Frustrating spins 1/2 and 1 on an octagonal bipyramid

Sites 1…8 have spin s = 1/2; sites 9, 10 have spin s = 1. H = Σ J Sᵢ·Sⱼ over 24 bonds:
J = 1 on 1–9, 1–10, 2–9, 2–10, 3–9, 3–10, 4–9, 4–10, 5–9, 5–10, 6–9, 6–10, 7–9, 7–10, 8–9, 8–10
J = −1 on 1–2, 2–3, 4–5, 6–7, 7–8
J = x on 1–8, 3–4, 5–6
As x rises from 0, bound the first point x* at which the ground state's total spin changes.

Bounds are rounded outwards (lower ones down, upper ones up), and the intercepts and slopes of the states' lines are rounded up. Percentages come from the printed bounds.

Write H = A + xB. For x ≤ 0, Lieb–Mattis applies to the sublattices {1…8} and {9,10}, of spins 8×1/2 = 4 and 2×1 = 2, so S = 2. Let E be the lowest energy with S = 2, and F that of the other 6 sectors. Certified diagonalization (<0.1 s) gives, at x = 0:
S | multiplets | energy ≥ | slope ⟨B⟩ ≤
0 | 62 | −7.251 | −0.416
1 | 145 | −9.251 | 0.084
2 | 145 | −11.251 | 0.751
3 | 91 | −8.251 | 0.751
4 | 37 | −4.251 | 0.751
5 | 9 | 0.749 | 0.751
The one sector left out has energy ≥ 6.749.

Split B into solvable pieces:
  S₁·S₈ ≥ −(1/2)×(1/2 + 1) = −0.75
  S₃·S₄ ≥ −(1/2)×(1/2 + 1) = −0.75; likewise S₅·S₆
So B ≥ −0.75 − 2×0.75 = −2.25. By Weyl, F ≥ −9.251 − 2.25x while E's state at x = 0 gives E ≤ −11.249 + 0.751x, so x* ≥ 1.998/3.001 ≥ 0.665.

E and F are concave, so they lie above their chords and below their states' lines ⟨A⟩ + x⟨B⟩. The spin holds while one of E's lines is under F's chords, and has changed once one of F's lines is under E's chords. A coarse scan first finds the spin changed at x = 3, so start there.
x = 3: E ≥ −9.001 with line −11.249 + 0.751x, and F ≥ −10.385 (S = 0) with line −6.748 − 1.211x.
  −11.249 + 0.751x minus F's chord is −1.998 at 0 and 1.389 at 3, so x* ≥ 3×1.998/3.387 ≥ 1.76.
  −6.748 − 1.211x minus E's chord is 4.503 at 0 and −1.38 at 3, so x* ≤ 3×4.503/5.883 ≤ 2.30.
x = 2: E ≥ −9.751 with line −11.249 + 0.751x, and F ≥ −9.567 (S = 1) with line −9.114 − 0.225x.
  [0, 2] is safe: at worst, at 2, −9.747 < −9.567.
  −11.249 + 0.751x minus F's chord is −0.18 at 2 and 1.389 at 3, so x* ≥ 2 + 1×0.18/1.569 ≥ 2.114.
  −9.114 − 0.225x minus E's chord is 0.187 at 2 and −0.788 at 3, so x* ≤ 2 + 1×0.187/0.975 ≤ 2.192.
x = 2.25: E ≥ −9.563 with line −11.249 + 0.751x, and F ≥ −9.624 (S = 1) with line −9.106 − 0.229x.
  −11.249 + 0.751x minus F's chord is −0.18 at 2 and 0.06475 at 2.25, so x* ≥ 2 + 0.25×0.18/0.24475 ≥ 2.1838.
  −9.106 − 0.229x minus E's chord is 0.187 at 2 and −0.05825 at 2.25, so x* ≤ 2 + 0.25×0.187/0.24525 ≤ 2.1907.
x = 2.187: E ≥ −9.6098 with line −11.2499 + 0.7501x, and F ≥ −9.6093 (S = 1) with line −9.1085 − 0.2289x.
  [2, 2.187] is safe: at worst, at 2.187, −9.6094 < −9.6093.
  −11.2499 + 0.7501x minus F's chord is −0.0001313 at 2.187 and 0.061825 at 2.25, so x* ≥ 2.187 + 0.063×0.0001313/0.0619563 ≥ 2.1871.
  −9.1085 − 0.2289x minus E's chord is 0.0006957 at 2.187 and −0.060525 at 2.25, so x* ≤ 2.187 + 0.063×0.0006957/0.0612207 ≤ 2.1878.

So 2.1871 ≤ x* ≤ 2.1878. The width is 0.032% of the lower end, and Weyl's bound reached 30% of that end. To first order in x, S = 1 would cross at (−9.251 + 11.251)/(0.751 − 0.084) ≈ 3.00. Classical spins start to cant near 2.19. Further diagonalization finds a ground state with S = 1 at x = 2.2; S = 0 at x = 3; S = 1 at x = 5 and 10.